A Delsarte–Yudin test of the axes through an eigenspace embedding of the Taylor graph of Conway's group Co3 as a ground state of 1/r on ℝP²²

N = 276 undirected axes in ℝ²³ act as classical particles. Two at an angle θ have the distance r = sin θ. The energy E sums 1/r over all 37950 pairs, and E₀ is its minimum. The candidate is the axes through the vertices of the Taylor graph of Conway's group Co3, which is distance-regular with intersection array {275, 112, 1; 1, 112, 275}, projected on the eigenspace 55 of its adjacency matrix and normalized.

Bounds are rounded outwards (lower ones down, upper ones up).

A vertex has 275, 275, 1 others at graph distances 1, 2, 3. The eigenvalue equation for the inner products t_i at distance i reads 275t₁ = 55, 1 + 162t₁ + 112t₂ = 55t₁, 112t₁ + 162t₂ + t₃ = 55t₂, so they are 1/5, −1/5, −1. Their squares sum to 24 over all vertices, which confirms the dimension 552/24 = 23. Opposite points share an axis, so the counts at ± each inner product are added and halved.

With t = cos²θ, a pair has f(t) = 1/(1 − t)^(1/2). The zonal polynomials of ℝP²² are P₁ = (23t − 1)/22, P₂ = (225t² − 50t + 1)/176, P₃ = (8091t³ − 3915t² + 405t − 5)/4576, … Decimals are calculated from unrounded values, and then rounded.
t | partners n | f | P₁ | P₂ | P₃
1/25 | 275 | 1.020620726 | −1/275 | −1/275 | 2663/2234375
So E/N = ½ Σ n f = 140.3353498. The candidate's structure factors S_k = 1 + Σ n P_k are S₁ = 0, S₂ = 0, S₃ = 10788/8125, so it's a 2-design. Any configuration's S_k are sums of squares, and for h = Σ c_k P_k,
2E/N = 276c₀ − h(1) + Σ n (f − h) + Σ_(k≥1) c_k S_k.
A bound needs h ≤ f and c₁, c₂, … ≥ 0.

Equality needs h to touch f at the candidate's value of t, tangentially. That takes degree 1, which the design's strength covers. At t = 1/25, f = 1.020620726 and f′ = 0.5315732949, so the tangent is h = 1.022469677 + 0.5084614125 P₁. The slack f − h = (t − 1/25)² f⁽²⁾(ξ)/2 is nonnegative, like every derivative of f.

Hence E₀/N ≥ (276c₀ − h(1))/2 ≈ (276 × 1.022469677 − 1.53093109)/2. Both slack sums vanish exactly on the candidate, so it is a ground state, and 140.335349 ≤ E₀/N ≤ 140.335350. Newton's products have no negative coefficient on P₁, P₂, …, so the proof works for every f with nonnegative derivatives: the candidate is universally optimal in Cohn and Kumar's sense.